Ground-state bootstrap of an anharmonic well in a magnetic field

A spinless particle of unit mass and charge moves in ℝ², with ħ = 1, in a uniform field B = 4 across the plane. H = ½(p − A)² + V, with A = ½B(−y, x) and
  V = 0.5(x² + y²) + (x²y − y³/3) + 0.5(x⁴ + y⁴).
Bound the ground energy E₀ on both sides.

Bounds, including those on V and trial energies, are rounded outwards (lower ones down, upper ones up). Widths, growth factors and percentages come from the printed numbers, and keep two significant digits.

Expanded,
  H = 0.5p_x² + 0.5p_y² − 2xp_y + 2yp_x + 0.5x⁴ + 0.5y⁴ + x²y − (1/3)y³ + 2.5x² + 2.5y².
Means are averaged over the symmetry x → −x with complex conjugation. The equations of motion are
  i[H, x] = p_x + 2y
  i[H, y] = p_y − 2x
  i[H, p_x] = 2p_y − 2x³ − 2xy − 5x
  i[H, p_y] = −2p_x − 2y³ − x² + y² − 5y
and stationarity gives
  O = x: ⟨p_x⟩ + 2⟨y⟩ = 0
  O = p_y: −2⟨p_x⟩ − 2⟨y³⟩ − ⟨x²⟩ + ⟨y²⟩ − 5⟨y⟩ = 0
  O = xy: ⟨xp_y⟩ + ⟨yp_x⟩ − 2⟨x²⟩ + 2⟨y²⟩ = 0
  O = xp_x: ⟨p_x²⟩ + 2⟨xp_y⟩ + 2⟨yp_x⟩ − 2⟨x⁴⟩ − 2⟨x²y⟩ − 5⟨x²⟩ = 0
  O = yp_y: ⟨p_y²⟩ − 2⟨xp_y⟩ − 2⟨yp_x⟩ − 2⟨y⁴⟩ − ⟨x²y⟩ + ⟨y³⟩ − 5⟨y²⟩ = 0
No operator lowers the ground energy, so ⟨O†[H, O]⟩ ≥ 0:
  O = x − iy: −⟨xp_y⟩ + ⟨yp_x⟩ + 2⟨x²⟩ + 2⟨y²⟩ + 1 ≥ 0
  O = p_x + ip_y: −2⟨p_x²⟩ − 2⟨p_y²⟩ + 2⟨x³p_y⟩ − 2⟨y³p_x⟩ − ⟨x²p_x⟩ + 2⟨xyp_y⟩ + ⟨y²p_x⟩ + 5⟨xp_y⟩ − 5⟨yp_x⟩ + 3⟨x²⟩ + 3⟨y²⟩ + 5 ≥ 0
  O = p_x − ip_y: 2⟨p_x²⟩ + 2⟨p_y²⟩ − 2⟨x³p_y⟩ + 2⟨y³p_x⟩ + ⟨x²p_x⟩ − 2⟨xyp_y⟩ − ⟨y²p_x⟩ − 5⟨xp_y⟩ + 5⟨yp_x⟩ + 3⟨x²⟩ + 3⟨y²⟩ + 5 ≥ 0
  O = p_x − ix: −⟨p_x²⟩ + 2⟨xp_y⟩ − 2⟨yp_x⟩ − 2⟨x⁴⟩ − 2⟨x²y⟩ − 2⟨x²⟩ + ⟨y⟩ + 3 ≥ 0
  O = p_y − iy: −⟨p_y²⟩ + 2⟨xp_y⟩ − 2⟨yp_x⟩ − 2⟨y⁴⟩ − ⟨x²y⟩ + ⟨y³⟩ − 2⟨y²⟩ − ⟨y⟩ + 3 ≥ 0
Products of x and p are Weyl-ordered.

The lowest Landau level and V ≥ −0.001, which a sum of squares proves, give E₀ ≥ 1.999. With mixed moments, H equals 2.276 + v†Gv, where the positive pivots of G's Gaussian elimination show that it is a sum of squares:
  v = (ip_y, p_x, y², x², y, ix, 1), G = [0.5, 0.429, −0.0713, 0.2138, 1.165, −1, −0.03048; 0.429, 0.5, 0, 0, 1, −1.164, 0; −0.0713, 0, 0.5, 0, −1/6, 0.0005, −0.109; 0.2138, 0, 0, 0.5, 0.5, −0.0014, −0.1076; 1.165, 1, −1/6, 0.5, 2.718, −2.331, −0.0713; −1, −1.164, 0.0005, −0.0014, −2.331, 2.7152, 0.0002; −0.03048, 0, −0.109, −0.1076, −0.0713, 0.0002, 0.053], pivots ≈ 0.50, 0.13, 0.46, 0.12, 0.0035, 0.0054, 0.0061
So E₀ ≥ 2.276.

By themselves, squares O†O with O above weight 2 add nothing, since their leading terms can't cancel. They count in the rows that impose both ⟨O†O⟩ ≥ 0 and ⟨O†[H, O]⟩ ≥ 0. The weights are 1 for x and y and 2 for each momentum. The table has the least and greatest ⟨H⟩ that the constraints allow, for all O up to a weight, from exactly checked semidefinite duals. The width between them is relative to E₀ − min V ≈ 2.36.

constraints | free moments | lower | upper | width | seconds
squares only | 16 | 2.284 | none | — | 0.01
both, weight 2 | 13 | 2.284 | 2.62 | 0.14 | 0.04
both, weight 3 | 27 | 2.35992 | 2.3658 | 0.0025 | 0.09
both, weight 4 | 43 | 2.3606644 | 2.360714 | 2.1×10⁻⁵ | 0.3
both, weight 5 | 70 | 2.36066601 | 2.36066607 | 2.5×10⁻⁸ | 2

A trial state with 46 oscillator states a mode gives E₀ ≤ 2.36066602. With constraints left out at weight 3, each bound's distance from the opposite end of the best interval, [2.36066601, 2.36066602], grows by the factor in brackets:

restriction | lower | upper
momenta appear in no product | 2.3519 (×12) | 2.56 (×39)
no O above weight 2 mixes variables | 2.3591 (×2.1) | 2.378 (×3.4)
⟨O†[H, O]⟩ ≥ 0 only to weight 2, stationarity kept | 2.284 (×100) | 2.62 (×51)
⟨O†O⟩ only to weight 2 | 2.284 (×100) | 2.58 (×43)

With ⟨H⟩ at most the trial state's energy, the constraints bound other means, beside uncertified values.

mean of | certified at weight 3 | an optimum with squares only
L = xp_y − yp_x | [0.0125, 0.0200] | 0 within 10⁻⁴
x² + y² | [0.4105, 0.4141] | 0.43
y | [−0.0117, −0.0079] | 0 within 10⁻⁴
x² − y² | [−0.0008, 0.0032] | 0 within 10⁻⁴
(x² + y²)² | [0.3337, 0.3422] | 0.18

The trial states (x + iy)ᵐ exp(−(x² + y²)/4v) have energies
  m = 0: 0.25/v + 5v + 3v² ≤ 2.370 at v = 0.2
  m = 1: 0.5/v − 2 + 10v + 9v² ≤ 2.857 at v = 0.19
At B = 0, weight 3 and a trial state put the ground energy in [1.3769, 1.3798], so the diamagnetic shift is in [0.98086, 0.98377]. Keeping the zero-field state adds B²⟨x² + y²⟩/8 ≈ 1.251, which is 27% above the shift's upper bound. In other fields, at weight 3:

B | E₀ | ⟨xp_y − yp_x⟩
2 | [1.665, 1.680] | [0.006, 0.024]
6 | [3.2280, 3.2312] | [0.013, 0.032]
8 | [4.1624, 4.1647] | [0.013, 0.034]